Ising model on the ABC-stacked kagome lattice, with J₁, J₂ and J₃′

The infinite ABC-stacked kagome lattice has sites (3,0,0), (1,1,0), (0,1,1), repeated with periods (2,0,1), (0,2,−1) and (−2,2,1), with metric R² = x² + xy + y² + 4z². Each site has a spin σ = ±1, and H = Σ J σᵢσⱼ, counting each pair once, with couplings labelled by symmetry class.

class | R² | example | pairs per site
1 | 3 | (3,0,0) to (1,1,0) | 2
2 | 5 | (1,1,0) to (0,1,1) | 2
3′ | 8 | (0,3,0) to (0,1,1) | 1

Bound the ground-state energy per site, E₀, for (J₁, J₂, J₃′) = (4, −3, −1), (3, 2, 1), (3, 1, −1) and (3, −1, 1).

With spatial averages C = ⟨σᵢσⱼ⟩, the energy per site is E = 2J₁C₁ + 2J₂C₂ + J₃′C₃′. An inequality that holds in every state of a small cluster can be averaged over all the cluster's symmetry images. That makes it a linear constraint on these moments in any configuration, periodic or not. Below, a, b, c, … are the values on a cluster's sites, in order, and brackets give the classes of their pairs. Each step adds a constraint that the last optimum violates, and minimizes E again. The steps were picked from a wider search, with the final certificate known.

For (4, −3, −1), E = 8C₁ − 6C₂ − C₃′. Term by term, E ≥ −15 at the moments (C₁, C₂, C₃′) = (−1, 1, 1).
On the triangle a (1,1,0), b (0,1,1), c (1,2,1) [bc in class 1; ab, ac in 2], ⟨(b+c−a)²⟩ = 3 + 2C₁ − 4C₂ ≥ 1, as the sum is odd, so L₁ = 1 + C₁ − 2C₂ ≥ 0. It was −2 at the last optimum; now linear programming gives E ≥ −9 at (−1, 0, 1).
On the equilateral triangle a (2,−1,0), b (3,0,0), c (1,1,0) [all pairs in class 1], (a+b+c)² ≥ 1 gives L₂ = 1 + 3C₁ ≥ 0. It was −2; now E ≥ −17/3 at (−1/3, 1/3, 1).
On (1,1,0), (0,3,0), (0,1,1) [ab in 1; ac in 2; bc in 3′], (a+b−c)² ≥ 1 gives L₃ = 1 + C₁ − C₂ − C₃′ ≥ 0. It was −2/3; now E ≥ −5 at (−1/3, 1/3, 1/3).
On a (1,1,0), b (−1,2,0), c (0,3,0), d (0,1,1), e (1,2,1) [ab, ac, bc, de in 1; ad, ae, bd, ce in 2; be, cd in 3′], ⟨(a+b+c−d−e)²⟩ = 5 + 8C₁ − 8C₂ − 4C₃′ ≥ 1, so L₄ = 1 + 2C₁ − 2C₂ − C₃′ ≥ 0. It was −2/3; now E ≥ −13/3 at (−1/3, 1/3, −1/3).
The certificate is E + 13/3 = 2L₁ + (4/3)L₂ + L₄, in which no term is negative. From above, a search of periodic cells suggests σ = −1 only at (0,1,1), (1,0,2), with periods (2,2,0), (−2,4,0), (0,2,2) (6-site cell). Per cell 8 of 12, 4 of 12 and 4 of 6 pairs are antiparallel, which matches the optimum, so E₀ = −13/3.
Relative to the ordering energy (a uniformly random configuration’s energy minus this one’s), 13/3, the gap went 246%, 108%, 31%, 15%, 0, and dropping one constraint reopens it to 31% (L₁), 62% (L₂) or 15% (L₄). For general couplings the multipliers are J₃′ − J₂ on L₁, (2J₁ + J₂ + J₃′)/3 on L₂ and −J₃′ on L₄. Varying J₃′ alone, the proof holds for −3 ≤ J₃′ ≤ 0. Below −3 the structure is beaten by σ = +1 only where x + y ≡ 0 mod 2 (3-site cell), with moments (−1/3, −1/3, 1). Above 0 it is beaten by σ = −1 only where y + z ≡ 0 mod 2 (6-site cell), with moments (−1/3, 1/3, −1).

For (3, 2, 1), E = 6C₁ + 4C₂ + C₃′. With L₁ to L₄, E ≥ −7 at (−1/3, −1, −1).
On the sites of L₁, (a+b+c)² ≥ 1 gives L₅ = 1 + C₁ + 2C₂ ≥ 0. It was −4/3; now E ≥ −13/3 at (−1/3, −1/3, −1).
On the sites of L₃, (a+b+c)² ≥ 1 gives L₆ = 1 + C₁ + C₂ + C₃′ ≥ 0. It was −2/3; now E ≥ −11/3 at (−1/3, −1/3, −1/3).
On the sites of L₄, ⟨(a+b+c+d+e)²⟩ = 5 + 8C₁ + 8C₂ + 4C₃′ ≥ 1, so L₇ = 1 + 2C₁ + 2C₂ + C₃′ ≥ 0. It was −2/3; now E ≥ −3 at (−1/3, −1/3, 1/3).
The certificate is E + 3 = L₂ + L₅ + L₇. Take σ = −1 only at (0,1,1), (1,2,1), (1,0,2), with periods (2,2,0), (−2,4,0), (0,2,2) (6-site cell). Per cell 8 of 12, 8 of 12 and 2 of 6 pairs are antiparallel, which matches the optimum, so E₀ = −3.
Relative to the ordering energy, 3, the gap went 133%, 44%, 22%, 0, and dropping one constraint reopens it to 17% (L₂), 22% (L₅) or 22% (L₇). The simpler choice of σ = +1 only where x + y ≡ 0 mod 2 (3-site cell) has moments (−1/3, −1/3, 1), so the certificate's nonzero term is L₇ = 2/3, and it lies 2/3 above the lower bound.

For (3, 1, −1), E = 6C₁ + 2C₂ − C₃′. With L₁ to L₇, E ≥ −11/3 at (−1/3, −1/3, 1).
The certificate is E + 11/3 = (5/3)L₂ + L₅ + (1 − C₃′). Take σ = +1 only where x + y ≡ 0 mod 2 (3-site cell). Per cell 4 of 6, 4 of 6 and 0 of 3 pairs are antiparallel, which matches the optimum, so E₀ = −11/3.
Relative to the ordering energy, 11/3, dropping one constraint reopens the gap to 9.1% (L₂) or 18% (L₅). As C₂ = −1/3 − (1/6)L₂ + (1/2)L₅, any configuration within ε of E₀ has −1/3 − (1/10)ε ≤ C₂ ≤ −1/3 + (1/2)ε.

For (3, −1, 1), E = 6C₁ − 2C₂ + C₃′. With L₁ to L₇, E ≥ −11/3 at (−1/3, 1/3, −1).
The certificate is E + 11/3 = L₁ + (5/3)L₂ + (1 + C₃′). Take σ = −1 only where y + z ≡ 0 mod 2 (6-site cell). Per cell 8 of 12, 4 of 12 and 6 of 6 pairs are antiparallel, which matches the optimum, so E₀ = −11/3.
Relative to the ordering energy, 11/3, dropping one constraint reopens the gap to 18% (L₁) or 9.1% (L₂). For general couplings the multipliers are −J₂ on L₁, (2J₁ + J₂)/3 on L₂ and J₃′ on (1 + C₃′). Varying J₃′ alone, the proof holds for J₃′ ≥ 0. Below 0 the structure is beaten by σ = −1 only at (0,1,1), (1,0,2), with periods (2,2,0), (−2,4,0), (0,2,2) (6-site cell), with moments (−1/3, 1/3, −1/3).

The searches whose results were kept took 0.7 s.